A particle in a convex quadrilateral

The vertices are A(0, 0), B(4, 0), C(4, 3) and D(0, 2). Bound the lowest eigenvalue λ of the continuum −∇² with hard walls.

Bounds are rounded outwards (lower ones down, upper ones up), and mean energies are rounded up. Gaps come from the printed bounds.

Each side has a linear function d that vanishes on it, and a point's distance from it is d/|∇d|.

side | function | length | value at (2, 1) | length/distance
AB | d₁ = y | 4 | 1 | 4
BC | d₂ = 4 − x | 3 | 2 | 3/2
CD | d₃ = x + 8 − 4y | √17 | 6 | 17/6
DA | d₄ = x | 2 | 2 | 1

The area is S = 10, the perimeter P = 13.123, and the last column adds up to Q = 9.3333. As 4d₁ + d₂ + d₃ = 12, the inradius is R ≤ 12/(4 + 1 + √17) ≤ 1.316. With j = 2.4048255… the first zero of J₀, the classical inequalities for convex regions give:

name | inequality | bound
Hersch | λ ≥ (π/2R)² | 1.424
Makai | λ ≥ (πP/4S)² | 1.062
Faber–Krahn | λ ≥ πj²/S | 1.816
Pólya–Szegő | λ ≤ j²Q/2S | 2.699
Pólya | λ ≤ (πP/2S)² | 4.250

Next, |∇ψ|² = (1/18)(∂xψ − 3∂yψ)² + (8/9)(∂xψ)² + (1/18)(∂xψ + 3∂yψ)². The longest chords in these directions are (12/13)×(1, −3) (between B and (40/13, 36/13)), 4×(1, 0) (between D and (4, 2)) and 1×(1, 3) (between C and (3, 0)). On a chord t×v, the squared derivative along v costs at least π²/t², so λ ≥ π²(169/2592 + 1/18 + 1/18) ≥ 1.740.

Barta's bound is the infimum of −∇²φ/φ for a positive φ. With φ = d₁ d₂ d₃^0.8 d₄^0.8 that ratio is

2.72/d₃² + 0.16/d₄² + 6.4/(d₁d₃) + 1.6/(d₂d₃) + 1.6/(d₂d₄) − 1.28/(d₃d₄).

Exact Bernstein coefficients on 15 triangles show it to be at least 1.56. At (2.4, 1.2), where d = (1.2, 1.6, 5.6, 2.4), it is 1.567. This bound is below Faber–Krahn's.

Crouzeix–Raviart elements prove λ₂ ≥ 4.07, so Temple's bound is mean − variance/(4.07 − mean). The trial states are d₁d₂d₃d₄ times a polynomial. The mean energy and variance below belong to the polynomial that is best for Temple, and Rayleigh's upper bound has its own.

degree | terms | mean | variance | Temple | Rayleigh | gap/Rayleigh | time
0 | 1 | 2.274 | 0.852 | 1.799 | 2.274 | 21% | 6 ms
1 | 3 | 2.265 | 0.690 | 1.882 | 2.257 | 17% | 8 ms
2 | 6 | 2.2216 | 0.020 | 2.210 | 2.2214 | 0.51% | 10 ms
4 | 15 | 2.23598 | 0.033 | 2.2179 | 2.2208 | 0.13% | 20 ms
6 | 28 | 2.2285 | 0.017 | 2.2192 | 2.2207 | 0.068% | 20 ms
8 | 45 | 2.224108 | 0.0079 | 2.21982 | 2.22069 | 0.039% | 50 ms

Lehmann–Goerisch with 361 quintic finite-element functions gives 2.220684 ≤ λ ≤ 2.220685. At D, with 104.0°, ψ grows as r^1.73, but these polynomials as r².